Electrons at fillings 1/7, 1/3 and 3/7 of the n = 1 Landau level, with Yukawa repulsion

Spin-polarized electrons on the infinite plane are confined to the n = 1 Landau level, with ν particles per flux quantum. Lengths are in magnetic lengths ℓ, and energies in e²/ℓ. The pair potential is v(r) = exp(−0.4r)/r, with transform v̂(k) = 2π/√(k² + 0.16). The level's form factor is F = 1 − (1/2)x, with x = k². We bound ε, the least interaction energy per particle less the uniform mean field, in this projected model.

Bounds are rounded outwards: lower ones and their terms down, and upper ones (the trial states' energies) up. Gaps and percentages come from the printed numbers.

The guiding centres Rⱼ have a structure factor s = ⟨|Σⱼ exp(ik·Rⱼ)|²⟩/N ≥ 0, averaged over angles and without the mean density's peak. Write x = k² and [f] = ∫s f exp(−x/2) dx. A particle has on average aₘ = 2ν − 2(−1)ᵐ + [Lₘ] ≥ 0 partners of relative angular momentum m, with Laguerre's Lₘ(x). The statistics make aₘ = 0 for even m. With U = (1 − (1/2)x)² v̂/(4π), ε = ε₀ + [U]/2, where ε₀ = −½∫U exp(−x/2) dx = −0.333296, rounded down. Since s ≥ 0, any W ≤ U has [W] ≤ [U]. A certificate is a W whose moment the constraints bound from below. Interval arithmetic proves each inequality for all x > 0.

Those are the pair constraints. For three-fermion operators O, ⟨O†O + OO†⟩ ≥ 0 gives matrix conditions on the same unknowns. T2 is for a pair with odd m and a hole with angular momentum j about it, up to some m + j. Its diagonal is aₘ/4 + [ψ] ≥ 1, where ψ = 2(i!/(i + l)!) xˡ Lᵢ⁽ˡ⁾(x)² exp(−x/2), i = min(m, j) and l = |m − j|. T1 is for three particles, up to some total angular momentum, and starts with 3a₁ + a₃ ≥ 16 − 16/(3ν).

ν = 1/7. Use T2 for m = 3 and j = 4, with ψ = (1/2)x(4 − 6x + 2x² − (1/6)x³)² exp(−x/2).
W = 0.173L₀ + 0.057L₁ + 0.123L₂ + 0.025L₃ + 0.008ψ = 0.378 − 0.378x + 0.198x²/2 − 0.025x³/6 + 0.008ψ ≤ U

x | 0.5 | 1 | 1.5 | 2 | 4 | 7 | 10.5 | 15
U | 0.3462 | 0.1161 | 0.0243 | 0 | 0.2451 | 1.168 | 2.766 | 5.426
W | 0.2166 | 0.0949 | 0.0229 | −0.0101 | 0.1872 | 1.161 | 2.718 | 4.228

So [W] = 0.436 − 0.756ν + 0.057a₁ + 0.023a₃ + 0.008(a₃/4 + [ψ] − 1), and ε ≥ −0.33330 + 0.16400 = −0.16930.

ν = 1/3. Use T2 for m = 1 and j = 2, with ψ = x(2 − x)² exp(−x/2). The optimum with pair constraints alone violates it, with a₁/4 + [ψ] = 0.769.
W = 0.0953L₀ + 0.00725L₁ + 0.0858L₂ + 0.0068L₃ + 0.029ψ = 0.19515 − 0.19925x + 0.1062x²/2 − 0.0068x³/6 + 0.029ψ ≤ U

x | 0.5 | 1 | 2 | 4 | 6.5 | 11.8 | 15
U | 0.3462 | 0.1161 | 0 | 0.2451 | 0.9808 | 3.471 | 5.426
W | 0.1341 | 0.0655 | −0.00002 | 0.2380 | 0.9803 | 3.466 | 5.370

So [W] = 0.3631 − 0.3903ν + 0.0068a₃ + 0.029(a₁/4 + [ψ] − 1), and ε ≥ −0.33330 + 0.11650 = −0.21680.

ν = 3/7. Use T2 for m = 1 and j = 2, with ψ = x(2 − x)² exp(−x/2). The optimum with pair constraints alone violates it, with a₁/4 + [ψ] = 0.694.
W = 0.1041L₀ + 0.01555L₁ + 0.0874L₂ + 0.0069L₃ + 0.0334ψ = 0.21395 − 0.21105x + 0.1081x²/2 − 0.0069x³/6 + 0.0334ψ ≤ U

x | 0.5 | 1 | 1.8 | 4 | 6.7 | 12.2
U | 0.3462 | 0.1161 | 0.0036 | 0.2451 | 1.054 | 3.699
W | 0.1511 | 0.0761 | 0.0035 | 0.2333 | 1.054 | 3.691

So [W] ≥ 0.19664 + 0.0045a₃ + 0.0334(a₁/4 + [ψ] − 1) + 0.0024(3a₁ + a₃ − 32/9), and ε ≥ −0.33330 + 0.09832 = −0.23498.

Upper bounds come from Hartree–Fock states. Uniform occupation gives νε₀, and each density wave adds its direct energy less its exchange. Laughlin's 1/p state has aₘ = 0 for m < p, so its energy is at most the largest that the constraints then allow. Each crystal starts as named and is iterated towards self-consistency, which changes its pattern where marked.

State | ν = 1/7 | ν = 1/3 | ν = 3/7
uniform occupation | −0.0476 | −0.1110 | −0.1428
stripes | −0.1125 (period 5.6) | −0.1805 (period 5) | −0.2048 (period 5)
triangular Wigner crystal | −0.1344 | −0.1871 | −0.2016
triangular crystal of 2-particle bubbles | −0.1236 (relaxed to a honeycomb) | −0.1838 | −0.2090
Laughlin fluid | −0.0826 (1/7) | −0.1228 (1/3) | –
triangular crystal of 3-particle bubbles | – | −0.1566 | −0.1972
domains of Laughlin's 1/3 and 2/3 | – | – | −0.1034

Optimized lower bounds follow, first from the pair constraints up to a given m, and last with one group of them left out.

Constraints | ν = 1/7 | ν = 1/3 | ν = 3/7 | Time
s ≥ 0 alone | −0.3333 | −0.3333 | −0.3333 | –
m ≤ 1 | −0.3333 | −0.3333 | −0.3333 | 0.02 s
m ≤ 3 | −0.1683 | −0.2205 | −0.2401 | 0.04 s
m ≤ 5 | −0.1483 | −0.2200 | −0.2400 | 0.05 s
m ≤ 7 | −0.1426 | −0.2195 | −0.2399 | 0.05 s
m ≤ 11 | −0.1406 | −0.2193 | −0.2395 | 0.08 s
m ≤ 15 | −0.1406 | −0.2190 | −0.2394 | 0.1 s
m ≤ 19 | −0.1406 | −0.2190 | −0.2393 | 0.1 s
pairs and T1 to 15 | −0.1406 | −0.2190 | −0.2341 | 0.2 s
pairs and T2 to 4 | −0.1406 | −0.2166 | −0.2347 | 0.2 s
pairs and T2 to 10 | −0.1406 | −0.2106 | −0.2286 | 0.4 s
pairs and T1 to 15 and T2 to 16 | −0.1404 | −0.2079 | −0.2261 | 1.4 s
m ≤ 19 without the statistics' zeros | −0.1406 | −0.2194 | −0.2398 | –
m ≤ 19 without aₘ ≥ 0 | −0.1979 | −0.2280 | −0.2431 | –

With gaps relative to the best trial state's gain over uniform occupation:
At ν = 1/7, −0.1404 ≤ ε ≤ −0.1344 (6.9%); T1 and T2 close 3.2% of the gap that pairs leave.
At ν = 1/3, −0.2079 ≤ ε ≤ −0.1871 (27%); T1 and T2 close 35% of the gap that pairs leave.
At ν = 3/7, −0.2261 ≤ ε ≤ −0.2090 (26%); T1 and T2 close 44% of the gap that pairs leave.

The first amplitudes at the relaxations' optima are uncertified, and 0 means under 0.0005.

m | 1 | 3 | 5 | 7
pseudopotential Vₘ | 0.180 | 0.111 | 0.0521 | 0.0308
ν = 1/7: aₘ with pair constraints | 0 | 0 | 0 | 0
with T1 and T2 | 0 | 0 | 0 | 0
in the best trial state | 0 | 0.01 | 0.10 | 0.39
ν = 1/3: aₘ with pair constraints | 0.13 | 0 | 5.05 | 1.28
with T1 and T2 | 0.60 | 0 | 2.84 | 1.59
in the best trial state | 0.28 | 1.40 | 2.08 | 1.52
ν = 3/7: aₘ with pair constraints | 0.88 | 0 | 5.19 | 1.67
with T1 and T2 | 1.16 | 0.44 | 3.04 | 1.89
in the best trial state | 1.21 | 1.09 | 1.88 | 2.22